Bazley's bounds for two particles on a 4-sphere, with softened dipolar repulsion

Two spin-½ fermions on the surface of a 4-sphere in ℝ⁵ have H = −½(∇₁² + ∇₂²) + V, with V = 2/(1 + r³) along the chord r, for unit radius. E is the second level of symmetry ¹S, whose states are functions of r alone.

Bounds are rounded outwards (lower ones down, upper ones up). Gaps come from the printed numbers.

Write the state as f(r) times the free state with orbital momenta 0 and 0. On f, H = K + V, and means ⟨…⟩ have the weight r³(4 − r²) on [0, 2]. Here Krᵏ = ¼k(k + 6) rᵏ − k(k + 2) rᵏ⁻², so Kr² = −8 + 4r² and Kr⁴ = −24r² + 10r⁴. ⟨Krᵏ⟩ = 0 and ⟨r⟩ = 48/35 give ⟨r²⟩ = 2, ⟨r³⟩ = 64/21, ⟨r⁴⟩ = 24/5, ⟨r⁵⟩ = 256/33, ⟨r⁶⟩ = 64/5, ⟨r⁷⟩ = 3072/143, ⟨r⁸⟩ = 256/7, ⟨r⁹⟩ = 4096/65 and ⟨r¹¹⟩ = 16384/85.

K has eigenfunctions f₀ = 1, f₁ = 1 − (1/2)r² and f₂ = 1 − (5/4)r² + (5/16)r⁴, at 0, 4 and 10, and ⟨f₁²⟩ = ⟨1 − r² + (1/4)r⁴⟩ = 1 − 2 + 6/5 = 1/5 and ⟨f₂²⟩ = ⟨1 − (5/2)r² + (35/16)r⁴ − (25/32)r⁶ + (25/256)r⁸⟩ = 1 − 5 + 21/2 − 10 + 25/7 = 1/14. If P projects on the first n, Schwarz's inequality gives Bazley's V ≥ P(PV⁻¹P)⁻¹P. K plus this smaller operator is an n × n matrix with all other levels untouched, so its levels are lower bounds. V⁻¹ = (1 + r³)/2 needs
⟨f₀|1 + r³|f₀⟩ = ⟨1 + r³⟩ = 1 + 64/21 = 85/21
⟨f₀|1 + r³|f₁⟩ = ⟨1 − (1/2)r² + r³ − (1/2)r⁵⟩ = 1 − 1 + 64/21 − 128/33 = −64/77
⟨f₁|1 + r³|f₁⟩ = ⟨1 − r² + r³ + (1/4)r⁴ − r⁵ + (1/4)r⁷⟩ = 12923/15015
⟨f₀|1 + r³|f₂⟩ = ⟨1 − (5/4)r² + r³ + (5/16)r⁴ − (5/4)r⁵ + (5/16)r⁷⟩ = 64/1001
⟨f₁|1 + r³|f₂⟩ = ⟨1 − (7/4)r² + r³ + (15/16)r⁴ − (7/4)r⁵ − (5/32)r⁶ + (15/16)r⁷ − (5/32)r⁹⟩ = −64/273
⟨f₂|1 + r³|f₂⟩ = ⟨1 − (5/2)r² + r³ + (35/16)r⁴ − (5/2)r⁵ − (25/32)r⁶ + (35/16)r⁷ + (25/256)r⁸ − (25/32)r⁹ + (25/256)r¹¹⟩ = 31741/102102.
Normalized, V⁻¹ ≈ [[2.024, −0.9293, 0.1196], [−0.9293, 2.152, −0.9807], [0.1196, −0.9807, 2.176]], which is inverted before rounding.
For n = 2, inverting and adding K gives [[0.616, 0.266], [0.266, 4.580]], with second eigenvalue 2.598 + √(1.982² + 0.266²) ≈ 4.598 < 10, so E ≥ 4.597.
For n = 3, inverting and adding K gives [[0.637, 0.326, 0.112], [0.326, 4.752, 0.321], [0.112, 0.321, 10.598]], with second eigenvalue 4.759 < 18, so E ≥ 4.759.

Rayleigh–Ritz in the same functions gives upper bounds. Here are the bounds on E, with gaps relative to V's shift of this level, about 0.780.
n | lower | upper | gap
2 | 4.597 | 4.810 | 27%
3 | 4.759 | 4.782 | 2.9%
4 | 4.7789 | 4.7804 | 0.19%
8 | 4.7802649 | 4.7802740 | 0.0012%
16 | 4.78027384184 | 4.78027384267 | 1.1×10⁻⁷%
Altogether 4.78027384184 ≤ E ≤ 4.78027384267.